Solvable potentials from below for a quartic single well

(a) A particle on the line has H = −d²/dx² + V with V = x⁴/2 + x (ħ²/2m = 1). E₀ < E₁ < … are its levels. Bound the first levels from below, each by its own solvable potential, and enclose the spacing E₁ − E₀.
(b) As in (a), with V = 9x⁴ + x.

Bounds are rounded outwards (lower ones down, upper ones up). Percentages and bounds on E₁ − E₀ come from the rounded numbers as printed.

(a) By the min–max principle, V ≥ V₀ + C everywhere puts each level at least C above the matching level of V₀. The best V₀ can differ for each n.

Level n = 0. The harmonic potential V₀ = x² + x has levels eₙ = (2n + 1) − 1/4. Since
  V − V₀ + 1/2 = x⁴/2 − x² + 1/2 = (1/2)(x² − 1)² ≥ 0
min–max gives E₀ ≥ 3/4 − 1/2 = 1/4.

Level n = 1. The harmonic potential V₀ = 49x²/36 + 49x/54 has levels eₙ = (7/6)(2n + 1) − 49/324. Since
  V − V₀ + 17/16 = x⁴/2 − 49x²/36 + 5x/54 + 17/16 = (1/2)(x² − 17/12)² + (1/18)(x + 5/6)² + 53/2592 ≥ 0
min–max gives E₁ ≥ 1085/324 − 17/16 = 2963/1296.

Level n = 2. The harmonic potential V₀ = 16x²/9 + 8x/9 has levels eₙ = (4/3)(2n + 1) − 1/9. Since
  V − V₀ + 7/4 = x⁴/2 − 16x²/9 + x/9 + 7/4 = (1/2)(x² − 11/6)² + (1/18)(x + 1)² + 1/72 ≥ 0
min–max gives E₂ ≥ 59/9 − 7/4 = 173/36.

Upper bounds. The eigenvalues of H on any two-dimensional subspace, its Ritz values, lie above E₀ and E₁ in turn. Take φ = e^(−2(x + 1/6)²/3) and the orthogonal χ = (x + 1/6)φ. Matrix elements are taken as (g, Hh) = ∫(g′h′ + Vgh). Averaging over the normalized φ², x is Gaussian with mean −1/6 and variance 3/8, so ⟨x⟩ = −1/6, ⟨x²⟩ = 29/72, ⟨x³⟩ = −83/432, ⟨x⁴⟩ = 2515/5184, ⟨x⁵⟩ = −11479/31104 and ⟨x⁶⟩ = 362483/373248. Then
  (φ, Hφ) = ⟨x⁴/2 + 16x²/9 + 43x/27 + 4/81⟩ = 2515/10368 + 58/81 − 43/162 + 4/81 = 7699/10368
  (φ, Hχ) = ⟨x⁵/2 + x⁴/12 + 16x³/9 + 17x²/9 − 55x/54 − 52/243⟩ = −11479/62208 + 2515/62208 − 83/243 + 493/648 + 55/324 − 52/243 = 133/576
  (χ, Hχ) = ⟨x⁶/2 + x⁵/6 + 43x⁴/24 + 59x³/27 − 55x²/27 − 805x/972 + 676/729⟩ = 362483/746496 − 11479/186624 + 108145/124416 − 4897/11664 − 1595/1944 + 805/5832 + 676/729 = 30919/27648
  ‖χ‖² = ⟨x² + x/3 + 1/36⟩ = 29/72 − 1/18 + 1/36 = 3/8
The Ritz values solve (E − 7699/10368)(E − 30919/10368) = 17689/124416, so E₀ ≤ 19309/10368 − √((215/192)² + 17689/124416) < 0.69 and E₁ ≤ 19309/10368 + √((215/192)² + 17689/124416) < 3.05.

So 0.25 ≤ E₀ ≤ 0.69 and 2.28 ≤ E₁ ≤ 3.05, which gives 1.59 ≤ E₁ − E₀ ≤ 2.80. Numerically (not certified) the levels are 0.639, 2.985 and 5.885, so the lower bounds 0.25, 2.28 and 4.80 miss by 17%, 30% and 46% of the first spacing.

(b) Level n = 0. The harmonic potential V₀ = 4x² + x has levels eₙ = 2(2n + 1) − 1/16. Since
  V − V₀ + 4/9 = 9x⁴ − 4x² + 4/9 = 9(x² − 2/9)² ≥ 0
min–max gives E₀ ≥ 31/16 − 4/9 = 215/144.

Level n = 1. The harmonic potential V₀ = 169x²/16 + 169x/160 has levels eₙ = (13/4)(2n + 1) − 169/6400. Since
  V − V₀ + 13/4 = 9x⁴ − 169x²/16 − 9x/160 + 13/4 = 9(x² − 3/5)² + (19/80)(x − 9/76)² + 811/121600 ≥ 0
min–max gives E₁ ≥ 62231/6400 − 13/4 = 41431/6400.

Level n = 2. The harmonic potential V₀ = 100x²/9 + 20x/27 has levels eₙ = (10/3)(2n + 1) − 1/81. Since
  V − V₀ + 11/3 = 9x⁴ − 100x²/9 + 7x/27 + 11/3 = 9(x² − 5/8)² + (5/36)(x + 14/15)² + 779/25920 ≥ 0
min–max gives E₂ ≥ 1349/81 − 11/3 = 1052/81.

Upper bounds. Take φ = e^(−7x²/4) and the orthogonal χ = xφ. Averaging over the normalized φ², x is Gaussian with mean 0 and variance 1/7, so ⟨x⟩ = 0, ⟨x²⟩ = 1/7, ⟨x³⟩ = 0, ⟨x⁴⟩ = 3/49, ⟨x⁵⟩ = 0 and ⟨x⁶⟩ = 15/343. Then
  (φ, Hφ) = ⟨9x⁴ + 49x²/4 + x⟩ = 27/49 + 7/4 = 451/196
  (φ, Hχ) = ⟨9x⁵ + 49x³/4 + x² − 7x/2⟩ = 1/7
  (χ, Hχ) = ⟨9x⁶ + 49x⁴/4 + x³ − 7x² + 1⟩ = 135/343 + 3/4 − 1 + 1 = 1569/1372
  ‖χ‖² = ⟨x²⟩ = 1/7
The Ritz values solve (E − 451/196)(E − 1569/196) = 1/7, so E₀ ≤ 505/98 − √((559/196)² + 1/7) < 2.28 and E₁ ≤ 505/98 + √((559/196)² + 1/7) < 8.04.

So 1.49 ≤ E₀ ≤ 2.28 and 6.47 ≤ E₁ ≤ 8.04, which gives 4.19 ≤ E₁ − E₀ ≤ 6.55. Numerically (not certified) the levels are 2.175, 7.900 and 15.504, so the lower bounds 1.49, 6.47 and 12.98 miss by 12%, 25% and 44% of the first spacing.